Lehmann's bounds on two ¹Σ⁺ levels of He₂H₂⁴⁺ (line, R = 1.5 bohr)

Two electrons move in the continuum around fixed nuclei: He(1), H(1), He(2) and H(2) lie on a line in that order, with spacing R, where R = 1.5. In atomic units Ĥ = h₁ + h₂ + 1/r₁₂, with h = −∇²/2 − 2/r_He(1) − 1/r_H(1) − 2/r_He(2) − 1/r_H(2). Energies omit the nuclear repulsion, 3·2/1.5 + 1/3 + 4/3 + 2/4.5 ≈ 6.111. The point group is C∞v, of whose rotations about the z axis only multiples of 45° are used to sort the states. In the sector ¹Σ⁺ (totally symmetric), the levels are E₀ ≤ E₁ ≤ …, with each multiplet counted once. Enclose the lowest few together.

Energy bounds are rounded outwards (lower ones and ρ down, upper ones up), and certified gaps are rounded up. The height above E₀ and its percentage come from the printed bounds.

The states of h below −0.89 are counted by the eigenvalues above 1 of its Birman–Schwinger kernel. Expanding that in 2024 Sturmians, with a bound on the rest, shows that eigenvalue number 27 is at most 0.973, so there are only 26: 10×σ + 5×π + 2×δ + φ. Gaussian orbitals |i⟩ approximate those, and δ + 5×σ + 3×π more allow for correlation. Bounds on their residuals prove h ≥ Σ eᵢ|i⟩⟨i| − 0.89(1 − P), where P projects on all 39. These are the main ones used below, with their radius about the centre of charge, their mean inverse distance from each kind of centre (which shows where they sit) and their e:

orbital | √⟨r²⟩ | ⟨1/r_He(1)⟩ | ⟨1/r_H(1)⟩ | ⟨1/r_He(2)⟩ | ⟨1/r_H(2)⟩ | e
1σ | 1.26 | 0.40 | 0.78 | 1.87 | 0.62 | −4.043
2σ | 1.94 | 1.77 | 0.79 | 0.50 | 0.28 | −3.633
3σ | 1.70 | 0.80 | 1.11 | 0.72 | 0.54 | −2.693
4σ | 2.52 | 0.37 | 0.50 | 0.82 | 1.06 | −2.125

Without repulsion a configuration has its bare energy, the sum of its e. A state with an electron outside P is only known to lie above −4.043 − 0.89 = −4.933, a ceiling on every bound from these orbitals. Bazley's projection restores part of the repulsion: by Cauchy–Schwarz, 1/r₁₂ is at least the operator that is (Q r₁₂ Q)⁻¹ on a set Q of configurations and 0 elsewhere, so that replacement lowers every level.

Alone in Q, a configuration is lifted by 1/⟨r₁₂⟩, which is less than its true ⟨1/r₁₂⟩, while the others stay at their bare energies. The lowest few are:

sector | configuration | bare | ⟨r₁₂⟩ | bare + 1/⟨r₁₂⟩ | ⟨1/r₁₂⟩
¹Σ⁺ | (1σ)² | −4.043 − 4.043 = −8.086 | 1.240 | −7.28 | 1.15
¹Σ⁺ | 1σ 2σ | −4.043 − 3.633 = −7.676 | 2.441 | −7.27 | 0.577
¹Σ⁺ | (2σ)² | −3.633 − 3.633 = −7.266 | 1.409 | −6.56 | 1.08
¹Σ⁺ | 1σ 3σ | −4.043 − 2.693 = −6.736 | 1.833 | −6.19 | 0.787
¹Σ⁺ | 2σ 3σ | −3.633 − 2.693 = −6.326 | 1.953 | −5.81 | 0.805
¹Σ⁺ | 1σ 4σ | −4.043 − 2.125 = −6.168 | 2.075 | −5.69 | 0.722
¹Σ⁺ | 2σ 4σ | −3.633 − 2.125 = −5.758 | 3.602 | −5.48 | 0.415

That projection supplies a ρ ≤ Eₙ. Take the lowest n Ritz functions ψ of K correlated Gaussians, with upper bounds λ and residuals r = (Ĥ − λ)ψ. If their matrix of (Ĥ − x)(Ĥ − ρ) has k negative eigenvalues, then at least k levels lie between x and ρ, so Eₙ₋ₖ > x. That is Lehmann's bound. Even with half its kinetic energy, h is certified to stay above −7. So with T the electrons' kinetic energy and any s > 0, Ĥ + c ≥ (T + s)/2 for c = 14 + s/2. Dividing the product by Ĥ + c gives a weighted bound, in which (ρ + c)μ takes the place of ‖r‖² when x is near λ, for a certified μ ≥ 2⟨r|(T + s)⁻¹|r⟩. For comparison, "one by one" estimates the gap from applying that to single functions from the top down, each taking as its ρ the better of the result for the level above and Bazley's bound on it.

¹Σ⁺ has 15·16/2 (σ⊗σ) + 8·9/2 (π⊗π) + 3·4/2 (δ⊗δ) + 1·2/2 (φ⊗φ) = 163 configurations. With Q made from the lowest orbitals:

orbitals | size of Q | E₀ ≥ | E₁ ≥ | E₂ ≥
1 | 1 | −7.676 | −7.280 | −7.266
2 | 3 | −7.383 | −7.080 | −6.736
3 | 6 | −7.373 | −7.064 | −6.443
4 | 10 | −7.371 | −7.033 | −6.440
8 | 13 | −7.368 | −7.028 | −6.434
12 | 25 | −7.365 | −7.025 | −6.417
18 | 47 | −7.362 | −7.016 | −6.413
26 | 74 | −7.362 | −7.014 | −6.408
32 | 106 | −7.360 | −7.007 | −6.392
39 | 163 | −7.353 | −6.969 | −6.366

Take n = 2, ρ = −6.366, s = 2 and c = 15. In brackets is each Ritz value's gap to its weighted lower bound, with both rounded outwards:

K | λ₀ | λ₁ | seconds
8 | −7.236 (1.687) | −6.829 (1.722) | 0.2
16 | −7.314 (0.692) | −6.870 (0.904) | 0.3
32 | −7.334 (0.147) | −6.900 (0.254) | 0.8
64 | −7.339 (0.029) | −6.905 (0.052) | 2.3
128 | −7.3409 (0.0032) | −6.9068 (0.0067) | 8.1
256 | −7.34109 (0.00039) | −6.90703 (0.00072) | 30

At K = 256, the certified gaps compare with the estimates from the matrix's diagonal alone:

level | ‖r‖²/(ρ − λ) | unweighted gap | μ(ρ + c)/(ρ − λ) | weighted gap | one by one
E₀ | 0.221/0.97509 ≈ 0.23 | 0.24 | 4.29×10⁻⁵·8.634/0.97509 ≈ 0.00038 | 0.00039 | 0.00080
E₁ | 0.204/0.54103 ≈ 0.38 | 0.38 | 4.42×10⁻⁵·8.634/0.54103 ≈ 0.00071 | 0.00072 | 0.00071

level | leading configurations (uncertified) | best enclosure | height above E₀
E₀ | 1σ 2σ 61%, (1σ)² 33% | [−7.34148, −7.34109] | —
E₁ | (1σ)² 60%, 1σ 2σ 30% | [−6.90775, −6.90703] | [0.43334, 0.43445] (±0.13%)